Closed walks for free fermions on a graph of ten sites and 14 bonds

Each site has one fermion mode, and the number of particles is free. Enclose the lowest eigenvalue E₀ of
  (a) H = (−c₁†c₂ − c₁†c₃ − c₂†c₄ − c₃†c₄ + c₃†c₅ − c₄†c₅ − c₄†c₆ − c₅†c₇ − c₆†c₇ + c₆†c₈ − c₇†c₈ − c₇†c₉ − c₈†c₁₀ − c₉†c₁₀ + h.c.) − c₁†c₁ − c₂†c₂ − c₃†c₃ + c₄†c₄ − c₅†c₅ − c₆†c₆ + c₇†c₇ − c₈†c₈ − c₉†c₉ − c₁₀†c₁₀
  (b) H = (−c₁†c₂ − c₁†c₃ − c₂†c₄ − c₃†c₄ − c₃†c₅ − c₄†c₅ − c₄†c₆ − c₅†c₇ − c₆†c₇ − c₆†c₈ − c₇†c₈ − c₇†c₉ − c₈†c₁₀ − c₉†c₁₀ + h.c.)

Bounds, including intermediate ones, are rounded outwards (lower ones down, upper ones up). Percentages come from the rounded numbers as printed.

(a) Let T be the one-particle matrix. Filling its negative levels gives E₀ = (tr T − S)/2, with S = tr |T|. S is bounded through the traces of powers of T, which are sums over closed walks. Here tr T = −6. Applied to each site's unit vector, T, T² and T³ give
  site 1 (and 10, in another order): (−1, −1, −1, 0, 0, 0, 0, 0, 0, 0), (3, 2, 2, 2, −1, 0, 0, 0, 0, 0), (−7, −7, −8, −1, 1, −2, 1, 0, 0, 0)
  site 2 (and 9): (−1, −1, 0, −1, 0, 0, 0, 0, 0, 0), (2, 3, 2, 0, 1, 1, 0, 0, 0, 0), (−7, −5, −3, −7, 1, −1, −2, 1, 0, 0)
  site 3 (and 8): (−1, 0, −1, −1, 1, 0, 0, 0, 0, 0), (2, 2, 4, −1, −1, 1, −1, 0, 0, 0), (−8, −3, −6, −7, 7, 1, −1, 2, 1, 0)
  site 4 (and 7): (0, −1, −1, 1, −1, −1, 0, 0, 0, 0), (2, 0, −1, 5, −1, 0, 2, −1, 0, 0), (−1, −7, −7, 7, −7, −8, 4, −1, −2, 1)
  site 5 (and 6): (0, 0, 1, −1, −1, 0, −1, 0, 0, 0), (−1, 1, −1, −1, 4, 2, 0, 1, 1, 0), (1, 1, 7, −7, −4, 0, −8, 1, −1, −2)
Their squared norms add up to tr T² = 2·3 + 2·3 + 2·4 + 2·5 + 2·4 = 38, tr T⁴ = 2·22 + 2·19 + 2·28 + 2·36 + 2·26 = 262 and tr T⁶ = 2·169 + 2·139 + 2·214 + 2·283 + 2·186 = 1982. By Hölder's inequality, √((tr T²)³/tr T⁴) ≤ S ≤ √(n tr T²) for n sites. That is √(38³/262) ≤ S ≤ √(10·38), or 14.4718 ≤ S ≤ 19.4936.

By the rows' sums of absolute values, every level has a size x between 0 and 5. Sum over the levels a polynomial that is nonnegative there, and whose only odd power is x:
  (x − 2)²(5 − x)(x + 9) = −x⁴ + 57x² − 196x + 180, so S ≤ (−262 + 57·38 + 180·10)/196 = 926/49 ≤ 18.8980
  (x² − 4x + 3)²(x² + 8x + 19) = x⁶ − 23x⁴ + 235x² − 384x + 171, so S ≤ (1982 − 23·262 + 235·38 + 171·10)/384 = 1649/96 ≤ 17.1771
  x(2x − 5)²(5 − x)(8x² + 80x + 225) = −32x⁶ + 1300x⁴ − 18125x² + 28125x, so S ≥ (32·1982 − 1300·262 + 18125·38)/28125 ≥ 14.6337
Finally, E₀ = (−6 − S)/2.

Hence −11.5886 ≤ E₀ ≤ −10.3168, a gap of 17% of the upper bound's depth below the spectrum's mean (at −3). Numerically (uncertified) E₀ ≈ −10.9369, so the lower bound has 51% of the slack.

(b) Here tr T = 0. Applied to each site's unit vector, T, T² and T³ give
  site 1 (and 10): (0, −1, −1, 0, 0, 0, 0, 0, 0, 0), (2, 0, 0, 2, 1, 0, 0, 0, 0, 0), (0, −4, −5, −1, −2, −2, −1, 0, 0, 0)
  site 2 (and 9): (−1, 0, 0, −1, 0, 0, 0, 0, 0, 0), (0, 2, 2, 0, 1, 1, 0, 0, 0, 0), (−4, 0, −1, −6, −2, 0, −2, −1, 0, 0)
  site 3 (and 8): (−1, 0, 0, −1, −1, 0, 0, 0, 0, 0), (0, 2, 3, 1, 1, 1, 1, 0, 0, 0), (−5, −1, −2, −7, −5, −2, −2, −2, −1, 0)
  site 4 (and 7): (0, −1, −1, 0, −1, −1, 0, 0, 0, 0), (2, 0, 1, 4, 1, 0, 2, 1, 0, 0), (−1, −6, −7, −2, −7, −7, −2, −2, −2, −1)
  site 5 (and 6): (0, 0, −1, −1, 0, 0, −1, 0, 0, 0), (1, 1, 1, 1, 3, 2, 0, 1, 1, 0), (−2, −2, −5, −7, −2, −2, −7, −2, 0, −2)
So tr T² = 2·2 + 2·2 + 2·3 + 2·4 + 2·3 = 28, tr T⁴ = 2·9 + 2·10 + 2·17 + 2·27 + 2·19 = 164 and tr T⁶ = 2·51 + 2·62 + 2·117 + 2·201 + 2·147 = 1156. By Hölder's inequality, √(28³/164) ≤ S ≤ √(10·28), or 11.5695 ≤ S ≤ 16.7333.

Now x ≤ 4:
  (2x − 3)²(4 − x)(x + 7) = −4x⁴ + 139x² − 363x + 252, so S ≤ (−4·164 + 139·28 + 252·10)/363 = 5756/363 ≤ 15.8568
  (2x² − 7x + 5)²(4x² + 28x + 59) = 16x⁶ − 272x⁴ + 2211x² − 3430x + 1475, so S ≤ (16·1156 − 272·164 + 2211·28 + 1475·10)/3430 ≤ 14.7365
  x(2x − 5)²(4 − x)(36x² + 324x + 845) = −144x⁶ + 4504x⁴ − 56325x² + 84500x, so S ≥ (144·1156 − 4504·164 + 56325·28)/84500 ≥ 11.8924
Finally, E₀ = −S/2.

Hence −7.3683 ≤ E₀ ≤ −5.9462, a gap of 24% of the upper bound's depth below the spectrum's mean (at 0). Numerically E₀ ≈ −6.7230, so the upper bound has 55% of the slack.